Rotating before bounding: the Majorana–Hubbard model on a graph of six sites and six bonds

The γᵢ are Hermitian, with γᵢγⱼ + γⱼγᵢ = 2δᵢⱼ, and act on 8 states, of both fermion parities. A string is a Hermitian product such as iγ₁γ₂, and squares to 1. Enclose the lowest eigenvalue E₀ of
  (a) H = −iγ₁γ₂ + 2iγ₂γ₃ + 3iγ₃γ₄ + 3iγ₃γ₅ + 3iγ₄γ₆ + 3iγ₅γ₆ − 2γ₃γ₄γ₅γ₆
  (b) H = −iγ₁γ₂ − 2iγ₂γ₃ − iγ₃γ₄ − iγ₃γ₅ + iγ₄γ₆ + iγ₅γ₆ + 3γ₃γ₄γ₅γ₆
  (c) H = 3iγ₁γ₂ + 3iγ₂γ₃ + 3iγ₃γ₄ + 3iγ₃γ₅ + 3iγ₄γ₆ + 3iγ₅γ₆ + 2γ₃γ₄γ₅γ₆

Bounds, including intermediate ones, are rounded outwards (lower ones down, upper ones up). Percentages come from the rounded numbers as printed.

(a) A sum Σ aP of mutually anticommuting strings squares to Σ a², so it is at least −√(Σ a²). Splitting the terms into such groups,
  2iγ₂γ₃ + 3iγ₃γ₄ + 3iγ₃γ₅ ≥ −√(4 + 9 + 9) = −√22
  3iγ₄γ₆ + 3iγ₅γ₆ ≥ −√(9 + 9) = −3√2
  −iγ₁γ₂ − 2γ₃γ₄γ₅γ₆ ≥ −3 (term by term)
and E₀ ≥ −3 − 3√2 − √22 ≥ −11.9331.

A unitary U = exp(iθG/2) keeps the spectrum but changes this bound, so G and θ can be chosen to improve it. A string P that anticommutes with G becomes U†PU = cP + i·sPG, where c = cos θ and s = sin θ. G = iγ₃γ₆ with c = 0.6, s = 0.8 sends
  2iγ₂γ₃ → (6i/5)γ₂γ₃ − (8i/5)γ₂γ₆, 3iγ₃γ₄ → (9i/5)γ₃γ₄ + (12i/5)γ₄γ₆, 3iγ₃γ₅ → (9i/5)γ₃γ₅ + (12i/5)γ₅γ₆, 3iγ₄γ₆ → (9i/5)γ₄γ₆ − (12i/5)γ₃γ₄, 3iγ₅γ₆ → (9i/5)γ₅γ₆ − (12i/5)γ₃γ₅
and gives H′ = −iγ₁γ₂ + (6i/5)γ₂γ₃ − (8i/5)γ₂γ₆ − (3i/5)γ₃γ₄ + (21i/5)γ₄γ₆ − (3i/5)γ₃γ₅ + (21i/5)γ₅γ₆ − 2γ₃γ₄γ₅γ₆.

Grouping again,
  −iγ₁γ₂ ≥ −1
  (6i/5)γ₂γ₃ − 2γ₃γ₄γ₅γ₆ ≥ −2.333
  −(3i/5)γ₃γ₄ − (3i/5)γ₃γ₅ ≥ −0.849
  −(8i/5)γ₂γ₆ + (21i/5)γ₄γ₆ + (21i/5)γ₅γ₆ ≥ −6.152
so E₀ ≥ −10.334.

For an upper bound, use the original H and start from the state with iγ₁γ₂ = 1, iγ₃γ₅ = iγ₄γ₆ = −1. Apply U for
  G = iγ₁γ₃, c₁ = 24/25, s₁ = 7/25
Only products of the fixed strings have nonzero means in the starting state, so ⟨iγ₁γ₂⟩ = ⟨γ₃γ₄γ₅γ₆⟩ = c₁ = 24/25, ⟨iγ₂γ₃⟩ = −s₁ = −7/25, ⟨iγ₃γ₄⟩ = ⟨iγ₅γ₆⟩ = 0, ⟨iγ₃γ₅⟩ = −c₁ = −24/25, ⟨iγ₄γ₆⟩ = −1. This gives ⟨H⟩ = −24/25 + 2·(−7/25) + 3·(−24/25) + 3·(−1) − 2·(24/25) = −9.32.

Hence −10.334 ≤ E₀ ≤ −9.32, a gap of 11% of the trial energy's depth below the spectrum's mean (at 0). Numerically (uncertified) E₀ ≈ −9.4233, so the lower bound has 90% of the slack.

(b) Grouping the terms,
  −2iγ₂γ₃ + 3γ₃γ₄γ₅γ₆ ≥ −√(4 + 9) = −√13
  −iγ₃γ₄ − iγ₃γ₅ ≥ −√(1 + 1) = −√2
  iγ₄γ₆ + iγ₅γ₆ ≥ −√(1 + 1) = −√2
  −iγ₁γ₂ ≥ −1
and E₀ ≥ −1 − 2√2 − √13 ≥ −7.4340.

G = iγ₄γ₅ with c = 0.6, s = −0.8 sends
  −iγ₃γ₄ → −(3i/5)γ₃γ₄ − (4i/5)γ₃γ₅, −iγ₃γ₅ → −(3i/5)γ₃γ₅ + (4i/5)γ₃γ₄, iγ₄γ₆ → (3i/5)γ₄γ₆ + (4i/5)γ₅γ₆, iγ₅γ₆ → (3i/5)γ₅γ₆ − (4i/5)γ₄γ₆
and gives H′ = −iγ₁γ₂ − 2iγ₂γ₃ + (i/5)γ₃γ₄ − (7i/5)γ₃γ₅ − (i/5)γ₄γ₆ + (7i/5)γ₅γ₆ + 3γ₃γ₄γ₅γ₆.

Grouping again,
  −iγ₁γ₂ ≥ −1
  −2iγ₂γ₃ + 3γ₃γ₄γ₅γ₆ ≥ −3.606
  (i/5)γ₃γ₄ − (i/5)γ₄γ₆ ≥ −0.283
  −(7i/5)γ₃γ₅ + (7i/5)γ₅γ₆ ≥ −1.98
so E₀ ≥ −6.869.

For an upper bound, use the original H and start from the state with iγ₁γ₂ = iγ₃γ₅ = 1, iγ₄γ₆ = −1. Apply U for
  G = iγ₁γ₃, c₁ = 12/13, s₁ = −5/13
Then ⟨iγ₁γ₂⟩ = ⟨iγ₃γ₅⟩ = c₁ = 12/13, ⟨iγ₂γ₃⟩ = −s₁ = 5/13, ⟨iγ₃γ₄⟩ = ⟨iγ₅γ₆⟩ = 0, ⟨iγ₄γ₆⟩ = −1, ⟨γ₃γ₄γ₅γ₆⟩ = −c₁ = −12/13. This gives ⟨H⟩ = −12/13 − 2·(5/13) − 12/13 − 1 + 3·(−12/13) = −83/13 ≤ −6.3846.

Hence −6.869 ≤ E₀ ≤ −6.3846, a gap of 7.6% of the trial energy's depth below the spectrum's mean (at 0). Numerically E₀ ≈ −6.4008, so the lower bound has 97% of the slack.

(c) Grouping the terms,
  3iγ₂γ₃ + 3iγ₃γ₄ + 3iγ₃γ₅ ≥ −√(9 + 9 + 9) = −3√3
  3iγ₄γ₆ + 3iγ₅γ₆ ≥ −√(9 + 9) = −3√2
  3iγ₁γ₂ + 2γ₃γ₄γ₅γ₆ ≥ −5 (term by term)
and E₀ ≥ −5 − 3√2 − 3√3 ≥ −14.4388.

G = iγ₃γ₆ with c = 0.6, s = 0.8 sends
  3iγ₂γ₃ → (9i/5)γ₂γ₃ − (12i/5)γ₂γ₆, 3iγ₃γ₄ → (9i/5)γ₃γ₄ + (12i/5)γ₄γ₆, 3iγ₃γ₅ → (9i/5)γ₃γ₅ + (12i/5)γ₅γ₆, 3iγ₄γ₆ → (9i/5)γ₄γ₆ − (12i/5)γ₃γ₄, 3iγ₅γ₆ → (9i/5)γ₅γ₆ − (12i/5)γ₃γ₅
and gives H′ = 3iγ₁γ₂ + (9i/5)γ₂γ₃ − (12i/5)γ₂γ₆ − (3i/5)γ₃γ₄ + (21i/5)γ₄γ₆ − (3i/5)γ₃γ₅ + (21i/5)γ₅γ₆ + 2γ₃γ₄γ₅γ₆.
G = iγ₁γ₃ with c = 0.6, s = 0.8 sends
  3iγ₁γ₂ → (9i/5)γ₁γ₂ + (12i/5)γ₂γ₃, (9i/5)γ₂γ₃ → (27i/25)γ₂γ₃ − (36i/25)γ₁γ₂, −(3i/5)γ₃γ₄ → −(9i/25)γ₃γ₄ − (12i/25)γ₁γ₄, −(3i/5)γ₃γ₅ → −(9i/25)γ₃γ₅ − (12i/25)γ₁γ₅, 2γ₃γ₄γ₅γ₆ → 1.2γ₃γ₄γ₅γ₆ + 1.6γ₁γ₄γ₅γ₆
and gives H″ = (9i/25)γ₁γ₂ + (87i/25)γ₂γ₃ − (12i/5)γ₂γ₆ − (9i/25)γ₃γ₄ − (12i/25)γ₁γ₄ + (21i/5)γ₄γ₆ − (9i/25)γ₃γ₅ − (12i/25)γ₁γ₅ + (21i/5)γ₅γ₆ + 1.2γ₃γ₄γ₅γ₆ + 1.6γ₁γ₄γ₅γ₆.
G = iγ₄γ₅ with c = 0.6, s = −0.8 sends
  −(9i/25)γ₃γ₄ → −(27i/125)γ₃γ₄ − (36i/125)γ₃γ₅, −(12i/25)γ₁γ₄ → −(36i/125)γ₁γ₄ − (48i/125)γ₁γ₅, (21i/5)γ₄γ₆ → (63i/25)γ₄γ₆ + (84i/25)γ₅γ₆, −(9i/25)γ₃γ₅ → −(27i/125)γ₃γ₅ + (36i/125)γ₃γ₄, −(12i/25)γ₁γ₅ → −(36i/125)γ₁γ₅ + (48i/125)γ₁γ₄, (21i/5)γ₅γ₆ → (63i/25)γ₅γ₆ − (84i/25)γ₄γ₆
and gives H‴ = (9i/25)γ₁γ₂ + (87i/25)γ₂γ₃ − (12i/5)γ₂γ₆ + (9i/125)γ₃γ₄ − (63i/125)γ₃γ₅ + (12i/125)γ₁γ₄ − (84i/125)γ₁γ₅ − (21i/25)γ₄γ₆ + (147i/25)γ₅γ₆ + 1.2γ₃γ₄γ₅γ₆ + 1.6γ₁γ₄γ₅γ₆.

Grouping again,
  (9i/25)γ₁γ₂ + (12i/125)γ₁γ₄ − (84i/125)γ₁γ₅ ≥ −0.769
  (87i/25)γ₂γ₃ + 1.2γ₃γ₄γ₅γ₆ ≥ −3.682
  (9i/125)γ₃γ₄ − (63i/125)γ₃γ₅ + 1.6γ₁γ₄γ₅γ₆ ≥ −1.68
  −(12i/5)γ₂γ₆ − (21i/25)γ₄γ₆ + (147i/25)γ₅γ₆ ≥ −6.407
so E₀ ≥ −12.538.

For an upper bound, use the original H and start from the state with iγ₁γ₂ = iγ₃γ₄ = iγ₅γ₆ = −1. Apply U for
  G = iγ₂γ₄, c₁ = 12/13, s₁ = 5/13
Then ⟨iγ₁γ₂⟩ = ⟨iγ₃γ₄⟩ = ⟨γ₃γ₄γ₅γ₆⟩ = −c₁ = −12/13, ⟨iγ₂γ₃⟩ = −s₁ = −5/13, ⟨iγ₃γ₅⟩ = ⟨iγ₄γ₆⟩ = 0, ⟨iγ₅γ₆⟩ = −1. This gives ⟨H⟩ = 3·(−12/13) + 3·(−5/13) + 3·(−12/13) + 3·(−1) + 2·(−12/13) = −150/13 ≤ −11.5384.

Hence −12.538 ≤ E₀ ≤ −11.5384, a gap of 8.7% of the trial energy's depth below the spectrum's mean (at 0). Numerically E₀ ≈ −11.6266, so the lower bound has 91% of the slack.